Raising a lower bound a few Pauli strings at a time: 12 electrons in 10 orbitals of the methanethiolate ion with its C–H5 bond stretched to 2.00 Å

The methanethiolate ion (CH₃S⁻, SMILES C[S-]), with its C–H5 bond stretched from 1.10 to 2.00 Å. Its heavy atoms lie in the xy plane. Bond lengths in Å: C–S 1.81; C–H3, C–H4 1.10. We keep 12 electrons in 10 localized RHF/def2-SVP orbitals, and freeze the other 14. Filled in the mean field: 1 = σ(C–H3), 2 = σ(C–H4), 3 = σ(C–H5), 4 = σ(C–S), 5 = p(S), 6 = pz(S). Empty: 7 = σ*(C–S), 8 = σ*(C–H3), 9 = σ*(C–H4), 10 = σ*(C–H5).

We keep only the states in which each of the orbital pairs (1, 8), (2, 9), (3, 10) and (4, 7) holds one up and one down electron. Orbitals 5 and 6 stay full. Each electron is then a qubit, which is 0 in the first orbital of its pair and 1 in the second. Qubits 1, 2, 3 and 4 are the pairs' up electrons, and 5, 6, 7 and 8 their down electrons. Leaving out states can only raise the energy, so a lower bound for these qubits is not one for the whole active space. In Pauli strings, with rounded coefficients in millihartree and without its constant or any very small terms, H is defined as the average of this sum and its image under the exchange of qubits 1 ↔ 5, 2 ↔ 6, 3 ↔ 7 and 4 ↔ 8:
62 X1 − 841 Z1 + 62 X2 − 841 Z2 + 92 X3 − 309 Z3 + 47 X4 − 690 Z4 + 57 X1X2 − 3 X1Z2 − 3 Z1X2 + 53 X1X3 − 29 X1Z3 − 2 Y1Y3 − 5 Z1X3 + 2 Z1Z3 + 64 X1X4 + 7 X1Z4 − 3 Z1X4 + 152 X1X5 + 6 X1Z5 + 15 Z1Z5 + 82 X1X6 − 7 X1Z6 − 7 Z1X6 + 75 X1X7 − 44 X1Z7 + 2 Z1Z7 + 86 X1X8 + 7 X1Z8 − 7 Z1X8 + 53 X2X3 − 29 X2Z3 − 2 Y2Y3 − 5 Z2X3 + 2 Z2Z3 + 64 X2X4 + 7 X2Z4 − 3 Z2X4 + 152 X2X6 + 6 X2Z6 + 15 Z2Z6 + 75 X2X7 − 44 X2Z7 + 2 Z2Z7 + 86 X2X8 + 7 X2Z8 − 7 Z2X8 + 59 X3X4 + 5 X3Z4 − 4 Y3Y4 − 23 Z3X4 − 5 Z3Z4 + 127 X3X7 − 96 X3Z7 + 27 Z3Z7 + 81 X3X8 + 10 X3Z8 − 37 Z3X8 − 2 Z3Z8 + 127 X4X8 + 30 X4Z8 + 18 Z4Z8

E₀ is the lowest eigenvalue of this H. Its energy is linear in the moments, the expectation values of Pauli strings. As H is real, we can take the state to be real, so that strings with an odd number of Y's have moment zero. We also average the state over the exchange, so that a string and its image have the same moment. Minimizing ⟨H⟩ over all values of the moments that meet a chosen set of necessary conditions is a semidefinite program, and gives a lower bound (the moment or sum-of-squares hierarchy, or bootstrap).

The conditions that we impose are:
- Box bounds: every moment is within ±1.
- The square O†O has ⟨O†O⟩ ≥ 0 for every real combination O of the operators in a chosen basis, so that their moment matrix ⟨A†B⟩ is positive semidefinite. The basis can hold 1 and any string on one or two qubits, times i if it has an odd number of Y's. Products follow from X² = Y² = Z² = 1, XY = iZ, YZ = iX and ZX = iY. A moment enters the program when it first appears in H or in a condition, so a larger basis can bring new unknowns. So we test a candidate on the known part of its matrix, leaving out the operators whose products with it are new moments.

This H is small enough to diagonalize, so we do that first. To make a trial state, we take the main kets of the exact lowest state, and optimize and round their amplitudes. This trial state, which we don't normalize, gives an upper bound. Its kets give the qubits in order, with Z = 1 on 0 and Z = −1 on 1.
ψ = 100|00000000⟩ − 20|00100010⟩ − 9|10001000⟩ − 9|01000100⟩ − 9|00010001⟩ + 5|00100000⟩ + 5|00000010⟩ − 3|00101000⟩ − 3|00100100⟩ − 3|10000010⟩ − 3|01000010⟩ − 3|00010010⟩ − 3|00100001⟩ − 2|01001000⟩ − 2|00011000⟩ − 2|10000100⟩ − 2|00010100⟩ + 2|10101010⟩ + 2|01100110⟩ − 2|10000001⟩ − 2|01000001⟩ + 2|00110011⟩ − |10010000⟩ − |01010000⟩ − |00110000⟩ + |11001100⟩ + |10100010⟩ − |00001001⟩ + |10011001⟩ − |00000101⟩ + |01010101⟩ − |00000011⟩
Its energy is U ≈ −2680.951, and its correlation energy, counted from its first ket, is 76. By the gap we mean U minus the lower bound, and by a gain or loss a rise or fall of the lower bound. We also use E₀ to judge our progress and decide when to stop.

We start with these operators in the basis:
Basis: 1
The bound is then −4872.

At each step we look for single operators or small groups that would rule out the current minimizer, and shortlist them, mainly by cheap estimates that use ψ. We try each candidate by solving again, and keep the one that raises the bound most per operator. Those that we show or work through are picked afterwards: the winner, and a sample that favours large gains and violations. Choices are made before rounding, and ties or very near ties are broken arbitrarily. Gains, losses and computed bounds follow from the rounded gaps, so a very small gain or loss shows as zero. Moments, matrix entries, weights and other diagnostics are each rounded from unrounded values, so they can disagree in the last digits, or show as zero when small. Numbers are computed in floating point unless they are called proved. Proved bounds are rounded outwards, and the windows between them come from the printed numbers, as do percentages. By the minimizer we mean the optimal moments, taken near their analytic centre if they aren't unique.

Step 1. The gap is 2191. We try 12 candidates, and show 6.
The off-diagonal moments that lower the minimizer's energy most, relative to ψ, are ⟨X1X5⟩ = −1 (−0.18 in ψ; coefficient 152 in ⟨H⟩, counting every term with this moment), ⟨X2X6⟩ = −1 (−0.18 in ψ; coefficient 152 in ⟨H⟩) and ⟨X4X8⟩ = −1 (−0.17 in ψ; coefficient 127 in ⟨H⟩).
Gains from some candidates: X2, X1X2 and X2X3 → 229; X2, X2X3 and X2X5 → 230; X2, X2X3 and X2X6 → 184; X2, X2X3 and X2Z7 → 272; Z2, Z2X5 and Z2Z7 → 76; Z6, X1Z6 and Z6Z7 → 106.
A larger group can help where its members can't. So when progress is slow, we may also add many of a block's operators at once, and repeatedly drop those that the certificate needs least. Of the groups along the way that are small enough for one step (never over 14) and keep over 15% of the gain that the pruning starts with, we take the one that gains most per operator. Blocks that lack fewer than four operators are left out. A dash means that the operators added gain too little to be worth pruning, or that pruning left no such group. The pruning starts from only 40 of the missing operators.
missing operators | group left by pruning | its gain | per operator
276 | X1, Z1, X1X2, X1X3, Y1Y3, Z1Z3, X1X5, X1X6, X1X7, X1Z7, X1X8 | 1492 | 136
We keep X1, Z1, X1X2, X1X3, Y1Y3, Z1Z3, X1X5, X1X6, X1X7, X1Z7 and X1X8.

The dual solution is a certificate: it writes ⟨H⟩ as the bound plus nonnegative terms, such as weighted squares. A term's slack is its value in ψ, so the slacks add up to the gap and show where the bound, or ψ, falls short. In a tight certificate, an operator's square can therefore have a large weight only if the operator nearly annihilates ψ. A certificate's split into squares isn't unique, so squares that we quote in different places can come from different splits.

Step 2. The gap is 699. We try 29 candidates, and show 9.
(a) The minimizer has ⟨X2Z4⟩ = −1 (0.00 in ψ; coefficient 7 in ⟨H⟩), ⟨X2Z8⟩ = −1 (0.00 in ψ; coefficient 7 in ⟨H⟩) and ⟨X2X6⟩ = −0.96 (−0.18 in ψ; coefficient 152 in ⟨H⟩). For O = X1X2 + X1Z4 + X1X6,
⟨O†O⟩ = 3 + 2⟨X2Z4⟩ + 2⟨X2X6⟩ + 2⟨X2Z8⟩ = 3.00 − 2.00 − 1.92 − 2.00 = −2.92, against 2.6 in ψ.
Adding X1Z4 would constrain ⟨X4Z8⟩, ⟨Z4⟩, ⟨X3Z8⟩, ⟨X2Z4⟩ and 4 more, whose box-bound terms have slack 30 + 14 + 11 + 7 + 26 = 88. It gains 54.
(b) The minimizer has ⟨Z2⟩ = 1. For O = X1X2 + 0.7 iX1Y2 + 0.7 X1X6,
⟨O†O⟩ = 1.98 − 1.4⟨Z2⟩ + 1.4⟨X2X6⟩ = 1.98 − 1.40 − 1.34 = −0.76, against 0.36 in ψ.
Adding iX1Y2 would bring in the new moments ⟨Y1Y2⟩, ⟨Y1Y2Z3⟩ and ⟨Z1Y2Y3⟩, and constrain ⟨Z2⟩, whose box-bound term has slack 16. It gains 146.
Gains from other candidates: Z3 → 10; Z5 → 35; X1X4 → 76; X1Z5 → 24; iX1Y6 → 124; iX1Y8 → 74; X1Z8 → 65.
We keep iX1Y2. To see why iX1Y2 and X1X2 go together, note that iX1Y2|00000000⟩ = −X1X2|00000000⟩. So this ket of ψ is annihilated by iX1Y2 + X1X2. Its square averages to 0.039 in ψ, against 1.0 for iX1Y2 alone. The new certificate has iX1Y2 in the square of X1X2 + 0.99 iX1Y2 + 0.18 X1X6 + 0.1 X1X8 + …, with weight 424.

Step 3. The gap is 553. We try 29 candidates, and show 11.
Terms with most slack, taking at most one from each block: 127(1 + ⟨X4X8⟩) has 105; the square of X1X8 + 0.8 X1X3 + 0.67 Y1Y3 − 0.63 Z1 + … with weight 49 has 73; 27(1 + ⟨Z3Z7⟩) has 53.
(a) The minimizer has ⟨Z3Z7⟩ = −1 (0.98 in ψ) and ⟨Z3⟩ = 0.92. For O = X1 − X1Z3 − X1Z7,
⟨O†O⟩ = 3 − 4⟨Z3⟩ + 2⟨Z3Z7⟩ = 3.00 − 3.68 − 2.00 = −2.68, against 1.3 in ψ.
Adding X1Z3 would constrain ⟨Z3Z7⟩, ⟨Z3X8⟩ and ⟨Z1X3⟩, whose box-bound terms have slack 53 + 37 + 5 = 95. It gains 102.
(b) The minimizer has ⟨Z3X8⟩ = 1 (0.00 in ψ; coefficient −37 in ⟨H⟩) and ⟨X4⟩ = −0.72 (0.00 in ψ; coefficient 47 in ⟨H⟩). For O = X1Z7 − 0.9 X1 − 0.9 X1X4,
⟨O†O⟩ = 2.62 − 1.8⟨Z3⟩ − 1.8⟨Z3X8⟩ + 1.62⟨X4⟩ = 2.62 − 1.66 − 1.80 − 1.17 = −2.01, against 1.0 in ψ.
Adding X1X4 would constrain ⟨X4X8⟩ and ⟨Z3X8⟩, whose box-bound terms have slack 105 + 37 = 142. It gains 106.
Gains from other candidates: X4, Z7 and X4Z7 → 56; Z5 → 35; X1Z4 → 54; Z1X4 → 4; iX1Y5 and Y1Y5 → 41; Z1Z5 → 32; iX1Y8 → 73; X1Z8 → 59; iY1X8 → 10.
We keep X1X4. The new certificate has X1X4 in the square of X1X4 + 0.94 X1X8 − 0.4 Z1 + 0.33 X1X2 + …, with weight 67, and its cross terms with X1X4 supply 45 of the coefficient 64 of ⟨X2X4⟩ in ⟨H⟩.

In tables, O combines the new operators, and perhaps some already in the basis, so that its square has a negative average at the minimizer.

Step 4. The gap is 447. We try 29 candidates, and show 7.
Off the diagonal, the energy is lowered most by ⟨X4X8⟩ = −1.00 (−0.17 in ψ; coefficient 127 in ⟨H⟩), ⟨X3X8⟩ = −0.54 (−0.05 in ψ; coefficient 81 in ⟨H⟩) and ⟨X4Z8⟩ = −1 (0.00 in ψ; coefficient 30 in ⟨H⟩).
The minimizer has ⟨Z3Z7⟩ = −1 (0.98 in ψ) and ⟨Z3⟩ = 0.86. For O = X1Z3 + X1Z7 − 0.9 X1,
⟨O†O⟩ = 2.81 + 2⟨Z3Z7⟩ − 3.6⟨Z3⟩ = 2.81 − 2.00 − 3.10 = −2.29, against 1.5 in ψ.
Adding X1Z3 would constrain ⟨Z3Z7⟩ and ⟨Z1X3⟩, whose box-bound terms have slack 53 + 5 = 58. It gains 49.
Other candidates:
add | O | ⟨O†O⟩ | in ψ | gain
Z4, Z8 | Z4 + Z8 − 1 | −3.0 | 1.1 | 50
iX1Y4 | X1X4 + 0.7 iX1Y4 + 0.7 X1X8 | −0.82 | 0.36 | 123
X1Z6 | X1X4 − X1Z6 + X1X8 | −3.0 | 2.7 | 34
Z1Z7 | Z1 − Z1Z7 − 1 | −2.7 | 1.0 | 41
iX1Y8 | X1X8 + 0.7 X1X4 + 0.7 iX1Y8 | −0.82 | 0.36 | 118
X1Z8 | X1Z8 + 0.8 X1X4 + 0.7 X1X7 − 0.6 X1Z7 | −2.7 | 1.5 | 73
We keep iX1Y4. Note that iX1Y4|00000000⟩ = −X1X4|00000000⟩. So this ket of ψ is annihilated by iX1Y4 + X1X4. Its square averages to 0.040 in ψ, against 1.0 for iX1Y4 alone. The new certificate has iX1Y4 in the square of X1X4 + 0.98 iX1Y4 + 0.18 X1X8 + 0.06 X1X7 + …, with weight 351.

Step 5. The gap is 324. We try 29 candidates, and show 10.
Terms with most slack: 27(1 + ⟨Z3Z7⟩) has 53; 18(1 + ⟨Z4Z8⟩) has 36; 15(1 + ⟨Z2Z6⟩) has 30.
(a) The minimizer has ⟨X1Z4⟩ = −1 (0.00 in ψ; coefficient 7 in ⟨H⟩), ⟨X1⟩ = −0.01 and ⟨Z4⟩ = 0.98. For O = X1X4 − 0.7 iY4 + 0.7 iX1Y4,
⟨O†O⟩ = 1.98 + 1.4⟨X1Z4⟩ − 1.4⟨Z4⟩ − 0.98⟨X1⟩ = 1.98 − 1.40 − 1.37 + 0.01 = −0.78, against 0.61 in ψ.
Adding iY4 would bring in the new moment ⟨X1Y2Y4⟩, and constrain ⟨X1Z4⟩, whose box-bound term has slack 7. It gains 7.
(b) The minimizer has ⟨X3Z4⟩ = −1 (0.07 in ψ; coefficient 5 in ⟨H⟩), ⟨X3Z8⟩ = −1 (0.07 in ψ; coefficient 10 in ⟨H⟩) and ⟨X3X7⟩ = −0.53. For O = X1Z8 + 0.9 X1X3 + 0.9 X1X7,
⟨O†O⟩ = 2.62 + 1.8⟨X3Z8⟩ + 1.8⟨X3Z4⟩ + 1.62⟨X3X7⟩ = 2.62 − 1.80 − 1.80 − 0.86 = −1.84, against 2.3 in ψ.
Adding X1Z8 would constrain ⟨X4Z8⟩, ⟨X3Z8⟩, ⟨X2Z4⟩, ⟨X2Z8⟩ and 4 more, whose box-bound terms have slack 30 + 11 + 7 + 7 + 20 = 75. It gains 73.
Gains from other candidates: X2 and Z5 → 46; X4 and Z5 → 49; Z4 and Z8 → 47; Z5 → 35; X1Z2, X1Z3 and X1Z6 → 123; X1Z4 → 73; X1Z5 → 30; X1Z6 → 34.
We keep X1Z8. Note that X1Z8|00000000⟩ = X1|00000000⟩. So this ket of ψ is annihilated by X1Z8 − X1. Its square averages to 0.040 in ψ, against 1.0 for X1Z8 alone. The new certificate has X1Z8 in the square of X1X4 + 0.96 iX1Y4 + 0.82 X1Z8 − 0.64 X1 + …, with weight 18, and its cross terms with X1Z8 supply all of the coefficient 30 of ⟨X4Z8⟩ in ⟨H⟩.

Step 6. The gap is 250.8. We try 29 candidates, and show 11.
(a) The minimizer has ⟨Z3Z7⟩ = −1 (0.98 in ψ), ⟨Z3Z4⟩ = 0.84 and ⟨Z3Z8⟩ = 1. For O = X1Z3 + 0.9 X1Z7 − 0.9 X1Z8,
⟨O†O⟩ = 2.62 + 1.8⟨Z3Z7⟩ − 1.8⟨Z3Z8⟩ − 1.62⟨Z3Z4⟩ = 2.62 − 1.80 − 1.80 − 1.36 = −2.34, against 1.3 in ψ.
Adding X1Z3 would constrain ⟨Z3Z7⟩ and ⟨Z1X3⟩, whose box-bound terms have slack 53 + 5 = 58. It gains 55.9.
(b) The minimizer has ⟨Z1X8⟩ = 1 (0.00 in ψ; coefficient −7 in ⟨H⟩), ⟨Z1⟩ = 0.97 and ⟨X4⟩ = −0.03. For O = Z1 + Z1X8 − 1.4,
⟨O†O⟩ = 3.96 + 2⟨X4⟩ − 2.8⟨Z1⟩ − 2.8⟨Z1X8⟩ = 3.96 − 0.06 − 2.72 − 2.80 = −1.62, against 1.2 in ψ.
Adding Z1X8 would bring in the new moments ⟨Y1Y8⟩, ⟨Y1Y2X8⟩ and ⟨Y1Y4X8⟩, and constrain ⟨Z1X8⟩, whose box-bound term has slack 7. It gains 7.1.
Gains from other candidates: iY1 → 34.1; Z2 and Z6 → 38.2; Z4 and Z8 → 34.6; Z5 → 34.6; X1Z2 → 33.1; X1Z4 → 35.8; X1Z6 → 33.9; Z1X6 → 6.9; Z1Z7 → 46.3.
We keep X1Z3. Note that X1Z3|00000000⟩ = X1|00000000⟩. So this ket of ψ is annihilated by X1Z3 − X1. Its square averages to 0.17 in ψ, against 1.0 for X1Z3 alone. The new certificate has X1Z3 in the square of X1 − 0.64 X1Z7 − 0.57 X1Z3 − 0.45 Z1 + …, with weight 37.

Step 7. The gap is 194.9. We try 30 candidates, and show 7.
(a) The minimizer has ⟨Z2Z7⟩ = −1 (0.90 in ψ), ⟨Z2⟩ = 0.98 and ⟨Z3⟩ = 0.87. For O = X1 − X1Z3 − X1Z6,
⟨O†O⟩ = 3 − 2⟨Z3⟩ − 2⟨Z2⟩ + 2⟨Z2Z7⟩ = 3.00 − 1.74 − 1.96 − 2.00 = −2.70, against 1.0 in ψ.
Adding X1Z6 would bring in the new moments ⟨Z2Z4⟩ and ⟨Z2X7⟩, and constrain ⟨X1Z6⟩, ⟨Z2X8⟩, ⟨X2Z6⟩, ⟨Z2X3⟩ and 4 more, whose box-bound terms have slack 7 + 7 + 6 + 5 + 14 = 39. It gains 37.4.
(b) The minimizer has ⟨Z1Z5⟩ = −1 (0.99 in ψ) and ⟨Z1⟩ = 0.97. For O = Z1 − Z1Z5 − 1,
⟨O†O⟩ = 3 − 4⟨Z1⟩ + 2⟨Z1Z5⟩ = 3.00 − 3.88 − 2.00 = −2.88, against 1.1 in ψ.
Adding Z1Z5 would bring in the new moments ⟨Y1Y5⟩, ⟨Y1Y2Z5⟩ and ⟨Y1Y4Z5⟩, and constrain ⟨Z1Z5⟩ and ⟨Z1Z7⟩, whose box-bound terms have slack 30 + 4 = 34. It gains 32.2.
Gains from other candidates: Z5 → 34.5; X1Z2 → 36.3; iY1Z5 → 6.1; Z1X6 → 7.0; Z1Z7 → 3.8.
We keep X1Z6. Note that X1Z6|00000000⟩ = X1|00000000⟩. So this ket of ψ is annihilated by X1Z6 − X1. Its square averages to 0.039 in ψ, against 1.0 for X1Z6 alone. The new certificate has X1Z6 in the square of X1 − 0.9 X1Z6 − 0.28 Z1 + 0.24 X1X4 + …, with weight 16, and its cross terms with X1Z6 supply all of the coefficient −7 of ⟨Z2X8⟩ in ⟨H⟩.

Step 8. The gap is 157.5. We try 29 candidates, and show 7.
Terms with most slack: 18(1 + ⟨Z4Z8⟩) has 36; 15(1 + ⟨Z2Z6⟩) has 30.
(a) The minimizer has ⟨Z1Z5⟩ = −1 (0.99 in ψ) and ⟨Z1⟩ = 0.97. For O = Z1 − Z1Z5 − 1,
⟨O†O⟩ = 3 − 4⟨Z1⟩ + 2⟨Z1Z5⟩ = 3.00 − 3.88 − 2.00 = −2.88, against 1.1 in ψ.
Adding Z1Z5 would bring in the new moments ⟨Y1Y5⟩, ⟨Y1Y2Z5⟩ and ⟨Y1Y4Z5⟩, and constrain ⟨Z1Z5⟩ and ⟨Z1Z7⟩, whose box-bound terms have slack 30 + 4 = 34. It gains 32.2.
(b) The minimizer has ⟨Z1Z7⟩ = −1 (0.90 in ψ) and ⟨Z3⟩ = 0.87. For O = X1 − X1Z3 − X1Z5,
⟨O†O⟩ = 3 − 2⟨Z3⟩ − 2⟨Z1⟩ + 2⟨Z1Z7⟩ = 3.00 − 1.74 − 1.94 − 2.00 = −2.68, against 1.0 in ψ.
Adding X1Z5 would bring in the new moments ⟨Z1Z2⟩, ⟨Z1Z4⟩ and ⟨Z1X7⟩, and constrain ⟨Z1X8⟩, ⟨Z1X6⟩, ⟨X1Z5⟩, ⟨Z1Z7⟩ and 2 more, whose box-bound terms have slack 7 + 7 + 6 + 4 + 6 = 30. It gains 29.7.
Gains from other candidates: iY1 → 29.5; X1Z2 → 29.7; Z1Z2 and Z1Z6 → 28.8; X1Z4 → 35.7; iY1X8 → 6.8.
We keep X1Z4.

Step 9. The gap is 121.8. We try 30 candidates, and show 11.
(a) The minimizer has ⟨Z1Z5⟩ = −1 (0.99 in ψ) and ⟨Z1⟩ = 0.97. For O = Z1 + Z5 − 1,
⟨O†O⟩ = 3 + 2⟨Z1Z5⟩ − 4⟨Z1⟩ = 3.00 − 2.00 − 3.88 = −2.88, against 1.1 in ψ.
Adding Z5 would bring in 13 new moments, and constrain ⟨Z1Z5⟩ and ⟨X1Z5⟩, whose box-bound terms have slack 30 + 6 = 36. It gains 34.6.
(b) The minimizer has ⟨Z1Z7⟩ = −1 (0.90 in ψ) and ⟨Z3⟩ = 0.87. For O = X1 + iY1 − X1Z7,
⟨O†O⟩ = 3 − 2⟨Z1⟩ − 2⟨Z3⟩ + 2⟨Z1Z7⟩ = 3.00 − 1.94 − 1.74 − 2.00 = −2.68, against 1.0 in ψ.
Adding iY1 would bring in 4 new moments, and constrain ⟨Z1X8⟩, ⟨Z1X6⟩, ⟨X1Z5⟩, ⟨Z1Z7⟩ and 2 more, whose box-bound terms have slack 7 + 7 + 6 + 4 + 6 = 30. It gains 29.4.
Gains from other candidates: iY1 and X1Z5 → 60.8; Z2 and Z6 → 28.7; Z7 → 3.4; X8 → 5.5; X1Z2 → 29.7; Z1Z2 and Z1Z6 → 28.7; X1Z5 → 29.7; Z1Z5 → 32.0; X2Z5 → 3.8.
We keep Z5.

Step 10. The gap is 87.2. We try 29 candidates, and show 8.
Terms with most slack: 15(1 + ⟨Z2Z6⟩) has 30; the square of X1X3 + 0.74 Y1Y3 + 0.64 X1 + 0.61 X1X7 + … with weight 73 has 15.
(a) The minimizer has ⟨Z2Z6⟩ = −1 (0.99 in ψ) and ⟨Z2⟩ = 0.98. For O = X1 − X1Z2 − X1Z6,
⟨O†O⟩ = 3 − 4⟨Z2⟩ + 2⟨Z2Z6⟩ = 3.00 − 3.92 − 2.00 = −2.92, against 1.1 in ψ.
Adding X1Z2 would bring in the new moment ⟨X1Z2Z5⟩, and constrain ⟨Z2Z6⟩, whose box-bound term has slack 30. It gains 29.7.
(b) The minimizer has ⟨Z1Z7⟩ = −1 (0.90 in ψ), ⟨Z1⟩ = 0.97 and ⟨Z3⟩ = 0.87. For O = X1 + iY1 − X1Z7,
⟨O†O⟩ = 3 − 2⟨Z1⟩ − 2⟨Z3⟩ + 2⟨Z1Z7⟩ = 3.00 − 1.94 − 1.74 − 2.00 = −2.68, against 1.0 in ψ.
Adding iY1 would bring in 4 new moments, and constrain ⟨Z1X8⟩, ⟨Z1X6⟩, ⟨Z1Z7⟩, ⟨Z1X4⟩ and ⟨Z1X2⟩, whose box-bound terms have slack 7 + 7 + 4 + 3 + 3 = 24. It gains 25.0.
Gains from other candidates: Z3 → 9.4; X8 → 8.0; iY1Z3 and iY1Z5 → 5.5; X1Z5 → 24.5; iY1Z7 → 4.0; X2Z5 → 6.4.
We keep X1Z2. The new certificate has X1Z2 in the square of X1X2 + 0.99 iX1Y2 − 0.63 X1 + 0.34 X1Z2 − 0.07 X1X3 + …, with weight 86, and its cross terms with X1Z2 supply −4.0 of the coefficient −5 of ⟨Z2X3⟩ in ⟨H⟩.

Step 11. The gap is 57.5. We try 29 candidates, and show 7.
Terms with most slack: the square of X1X3 + 0.74 Y1Y3 + 0.62 X1 − 0.61 X1Z7 + … with weight 74 has 14; 7.0(1 − ⟨Z1X8⟩) has 7; 7.0(1 − ⟨Z1X6⟩) has 7.
(a) The minimizer has ⟨Z1X6⟩ = 1 (0.00 in ψ; coefficient −7 in ⟨H⟩) and ⟨Z2Z4⟩ = 1.00. For O = X1Z6 − 0.7 Y1Y6 − 0.7 X1Z8,
⟨O†O⟩ = 1.98 − 1.4⟨Z1X6⟩ − 1.4⟨Z2Z4⟩ = 1.98 − 1.40 − 1.40 = −0.82, against 0.64 in ψ.
Adding Y1Y6 would bring in 6 new moments, and constrain ⟨Z1X6⟩, whose box-bound term has slack 7. It gains 6.1.
(b) The minimizer has ⟨Z1Z7⟩ = −1 (0.90 in ψ), ⟨Z1⟩ = 0.97 and ⟨Z3⟩ = 0.87. For O = X1 + iY1 − X1Z7,
⟨O†O⟩ = 3 − 2⟨Z1⟩ − 2⟨Z3⟩ + 2⟨Z1Z7⟩ = 3.00 − 1.94 − 1.74 − 2.00 = −2.68, against 1.0 in ψ.
Adding iY1 would bring in 5 new moments, and constrain ⟨Z1X8⟩, ⟨Z1X6⟩, ⟨Z1Z7⟩, ⟨Z1X4⟩ and ⟨Z1X2⟩, whose box-bound terms have slack 7 + 7 + 4 + 3 + 3 = 24. It gains 25.1.
Gains from other candidates: Y1Y4 → 6.9; X1Z5 → 24.5; Z1Z7 → 4.4; Y1Y8 → 6.1; Z1X8 → 7.1.
We keep iY1.

If a square averages to −v at the minimizer, forcing it up to zero should raise the bound by about kv²/2, where k is its stiffness. A new operator often gains more than that, since it allows other squares too. One extra solve gives the stiffness of every square: 1/k = gᵀ(∇²Φ)⁻¹g, where g is the gradient of that average with respect to the independent moments, and Φ = −μ Σ log det is the interior-point solver's barrier, summed over the blocks and scalar inequalities, at the central path's point with μ = gap/200. These estimates can be a poor guide, so we leave them out at steps where box bounds account for much of the gap, and out of a step's table, or its set of worked examples, if that has an estimate far above the gap.

Step 12. The gap is 32.4. We try 30 candidates, and show 6.
Off the diagonal, the energy is lowered most by ⟨X3X7⟩ = −0.57 (−0.37 in ψ; coefficient 127 in ⟨H⟩), ⟨X1X5⟩ = −0.23 (−0.18 in ψ; coefficient 152 in ⟨H⟩), ⟨Y3Y4⟩ = 1 (0.04 in ψ; coefficient −4 in ⟨H⟩) and ⟨X3Z7⟩ = 0.15 (0.11 in ψ; coefficient −96 in ⟨H⟩).
add | lowest eigenvector of the enlarged matrix | eigenvalue −v | eigenvector's square in ψ | k | kv²/2 | gain
Z4, iY3X4 | 0.8 Z4 + 0.5 iY3X4 − 0.2 Z5 − 0.3 + … | −0.48 | 0.28 | 160 | 18 | 3.1
Y1Y2 | 0.7 Y1Y2 − 0.6 Y1Y3 − 0.3 X1X3 + 0.2 X1X2 + … | −0.59 | 0.12 | 47 | 8.2 | 2.0
iX1Y3 | 0.7 iX1Y3 − 0.4 iX1Y2 − 0.4 iX1Y4 + 0.2 X1X3 + … | −1.0 | 0.14 | 66 | 33 | 17.7
X1Z5 | 0.6 X1Z5 + 0.4 iY1 − 0.4 X1X3 − 0.2 Y1Y3 + … | −0.14 | 0.028 | 290 | 2.8 | 2.9
Z1Z5 | 0.6 Z1Z5 + 0.4 iY1 − 0.4 Z5 + 0.3 Z1 + … | −0.029 | 0.048 | 750 | 0.3 | 0.8
iX1Y6, iX1Y7, iX1Y8 | 0.6 iX1Y7 − 0.4 iX1Y6 − 0.4 iX1Y8 + 0.3 X1X7 + … | −0.89 | 0.18 | 70 | 28 | 19.0
We keep iX1Y3.

Step 13. The gap is 14.69. We try 30 candidates, and show 6.
Off the diagonal, the energy is lowered most by ⟨X3X7⟩ = −0.49 (−0.37 in ψ; coefficient 127 in ⟨H⟩), ⟨X3⟩ = 0.04 (0.07 in ψ; coefficient 92 in ⟨H⟩), ⟨X4X8⟩ = −0.190 (−0.175 in ψ; coefficient 127 in ⟨H⟩) and ⟨X2X6⟩ = −0.185 (−0.177 in ψ; coefficient 152 in ⟨H⟩).
add | eigenvector | −v | in ψ | k | kv²/2 | gain
X7, Z1X7 | 0.5 X7 + 0.5 Z1 − 0.5 Z1X7 − 0.5 + … | −0.060 | 0.018 | 190 | 0.34 | 0.47
X1Z5 | 0.6 X1Z5 − 0.4 X1X2 − 0.3 iX1Y2 − 0.3 X1X4 + … | −0.13 | 0.020 | 270 | 2.3 | 1.26
iY1X6 | 0.5 X1X6 + 0.5 iY1X6 + 0.5 X1 + 0.5 iY1 + … | −0.12 | 0.019 | 39 | 0.28 | 0.19
iY1X7 | 0.5 X1X7 + 0.5 iY1X7 − 0.5 X1 − 0.5 iY1 + … | −0.063 | 0.019 | 160 | 0.32 | 0.28
Y1Y8 | 0.5 X1X8 + 0.5 Y1Y8 − 0.4 X1Z8 + 0.4 iY1 + … | −0.076 | 0.041 | 59 | 0.17 | 0.16
Z1X8 | 0.6 Z1 + 0.3 iY1 + 0.08 Z1X8 − 0.7 + … | −0.0068 | 0.014 | 2800 | 0.06 | 0.15
We keep X1Z5.

Step 14. The gap is 13.43. We try 48 candidates, and show 6.
Terms with most slack: the square of X1X3 + 0.84 iX1Y3 + 0.66 X1 + 0.54 X1X7 + … with weight 81 has 7.8.
Gains from some candidates: Z2 and Z2Z5 → 0.00; X8 and Z5X8 → 0.01; iY1X3 → 0.00; iY1X5 → 0.08; Z1Z5 → 0.07; iX1Y8 → 0.02.
We again add many operators at once and prune them. The pruning starts from only 40 of the missing operators.
missing operators | group left by pruning | its gain | per operator
253 | Z1Z7, Z3Z7 | 2.28 | 1.14
We keep Z1Z7 and Z3Z7.

With 25 operators added, the bound is −2692.10 and the gap is 11.15. We stop here to keep the program small.

To see which of the first 13 choices still matter, we take each out of the final basis in turn:
operators | gain when added | loss if removed now
X1, Z1, X1X2, X1X3, Y1Y3, Z1Z3, X1X5, X1X6, X1X7, X1Z7, X1X8 | 1492 | 1880
iX1Y2 | 146 | 143.6
X1X4 | 106 | 178.9
iX1Y4 | 123 | 121.1
X1Z8 | 73 | 35.6
X1Z3 | 55.9 | 6.75
X1Z6 | 37.4 | 30.8
X1Z4 | 35.7 | 35.4
Z5 | 34.6 | 1.03
X1Z2 | 29.7 | 29.8
iY1 | 25.1 | 0.32
iX1Y3 | 17.7 | 16.44
X1Z5 | 1.26 | 1.61

The sum-of-squares certificate for the conditions that we chose, rounded to rational numbers and verified in exact arithmetic, proves E₀ ≥ −2692.10. These are some of its main squares:
weight | operator | slack
398 | X1X2 + 0.98 iX1Y2 + 0.19 X1X6 + 0.07 X1X7 + … | 0.9
393 | Z1 − 0.18 X1X5 − 0.06 X1X7 − 1.02 + … | 0.8
318 | X1X4 + 0.98 iX1Y4 + 0.19 X1X8 + 0.08 X1X7 + … | 0.8
133 | X1X3 + 0.91 iX1Y3 + 0.45 X1X7 + 0.32 X1 + … | 3.7
66 | X1 − 0.32 X1Z8 − 0.24 X1Z2 − 0.22 X1Z4 + … | 1.2
6.4 | Z5 − 0.16 X1X5 + 0.06 iY1 − 0.98 + … | 0.1

With the trial state, we have proved −2692.10 ≤ E₀ ≤ −2680.95, a window of 11.15, or 15% of ψ's correlation energy. Our earlier diagonalization gave E₀ ≈ −2683.27, so the lower bound is off by 8.83 and the upper by 2.32.